Is there a gap in a qubit chain with the moves 001 ↔ 011 ↔ 100 and 101 ↔ 111?

Each site of an infinite chain has the states |0⟩, |1⟩, and H = Σhᵢ, where hᵢ acts on 3 consecutive sites as 2P₁ + 2P₂ + P₃, with orthogonal projectors on
P₁: 2|001⟩ + |011⟩ + |100⟩
P₂: |101⟩ + 2|111⟩
P₃: the span of |010⟩, |110⟩
Bound Δ, the infimum of the positive spectrum over all finite defects and domain walls between zero-energy states.

All bounds are rounded outwards (lower ones down, upper ones up). The percentage width comes from the printed bounds, as does the percentage after “at least”, which is rounded down.

Up to period 3, the repeating pattern on which no term acts is 0.

Upper bounds. H maps a finite defect in such patterns only to other shapes and positions of it, and any positive level among these is at least Δ (z is the Bloch phase per step, tried at ±1). A search of hundreds of defects for low levels gave this example:
- …000 1 000… reaches more than 1000 shapes. Keeping 3, 10, 40, 200, 1000 of them, always adding the narrowest neighbour (widths up to 3, 5, 7, 9, 11), and minimizing ⟨H²⟩/⟨H⟩, which ignores zero modes, gives Δ ≤ 1.270, 1.2625, 1.2611, 1.2610, 1.2610, the last at z = −1.

On 4 sites, h₁+h₂ splits the strings on which it acts into connected classes:
the 10 strings connected to 0001: eigenvalues 0.109, 0.450, 0.711, 0.735, …
0010 0110 1000: [[7,2,2], [2,4,1], [2,1,1]]/3, characteristic polynomial (x − 1)(3x² − 9x + 1), eigenvalues (9 − √69)/6, 1, (9 + √69)/6
1010 1110: [[7,4], [4,13]]/5, eigenvalues 1, 3

On 5 sites, h₁+h₂+h₃ has these classes:
the 21 strings connected to 00001: eigenvalues 0.115, 0.497, 0.656, 0.773, …
the 10 strings connected to 00010: eigenvalues 1 (×2), 1.12, 1.53, 2.01, …

A short certificate, checked exactly, is M = 0.18{h₁,h₂} + 0.59{h₂,h₃} + 0.23{h₃,h₄} + 0.43{h₁,h₃} + 0.57{h₂,h₄} + {h₁,h₄} + ΣᵢΣ_P aᵢ(P) g(P) Pᵢ ≥ 0, where h = Σg(P) P:
projector | g | a₁, a₂, a₃, a₄ | g − Σa
P₁ | 2 | 0.25, −0.1, 0.6, 0.43 | 0.82
P₂ | 2 | 0, −0.5, 0.9, 0.78 | 0.82
P₃ | 1 | 0.11, 0.28, −0.03, −0.18 | 0.82
The anticommutators have total weight 1 at each distance up to 3, as in H², and farther terms commute and have products ≥ 0. So the translates of M add up to at most H² − 0.82H, and Δ ≥ 0.82.

Lower bounds. Let εₘ be the least nonzero level of m consecutive terms with open ends. Terms more than 2 apart commute, so their products are ≥ 0, and ‖h‖ ≤ 2. Squaring the block and adding its translates, as Knabe did, then gives Δ ≥ (mεₘ − 2² × 2)/(m − 2), which no length below makes positive. More flexibly, a semidefinite program makes Σᵢⱼhᵢhⱼ/(m − |i − j|) − γΣhᵢ/m + Y⊗1 − 1⊗Y ≥ 0 on the block, where Y acts on the excited states of m − 1 terms, within each class of strings that they connect. Over all translates Y cancels and only distant products are missing, so H² ≥ γH and Δ ≥ γ.
m | largest matrix | εₘ ≥ | in the class of | unknowns in Y | γ | seconds
3 | 21 | 0.1147 | 00001 | 64 | 1.12 | 0.03
4 | 42 | 0.1260 | 000010 | 286 | 1.249 | 0.07
5 | 85 | 0.1260 | 0000001 | 1134 | 1.2592 | 0.8
6 | 170 | 0.1267 | 00000010 | – | not run | 0.03
7 | 341 | 0.1267 | 000000001 | – | not run | 0.1

What mattered at m = 5. Each version of that inequality is limited by a worst block state (uncertified), whose products at distance 0, 1, … add up to about the best γ, in units of its energy. With Y = 0 it has 41, 50, 6, 2, 1% of its energy on successive terms, whereas Y forces equal shares.
version | % of its energy in the leading parts of h | products by distance | γ
Y = 0 | P₃: 52, P₁: 48, the rest: <1 | 1.482, −1.319, −0.459, 0.012, 0.001 | none
no products beyond distance 2 | P₃: 79, P₁: 20, P₂: 1 | 1.211, −0.014, −0.011 | 1.186
full | P₃: 80, P₁: 20, the rest: <1 | 1.205, 0.173, −0.150, 0.029, 0.002 | 1.2592

So 1.2592 ≤ Δ ≤ 1.2610, a width of 0.14% of the upper bound. The level ε₇ ≤ 0.1268, with 36, 56, 4, 4, <1, <1, ≈0% of its energy on successive terms, lies at least 89% below Δ: the ends put it inside the bulk gap.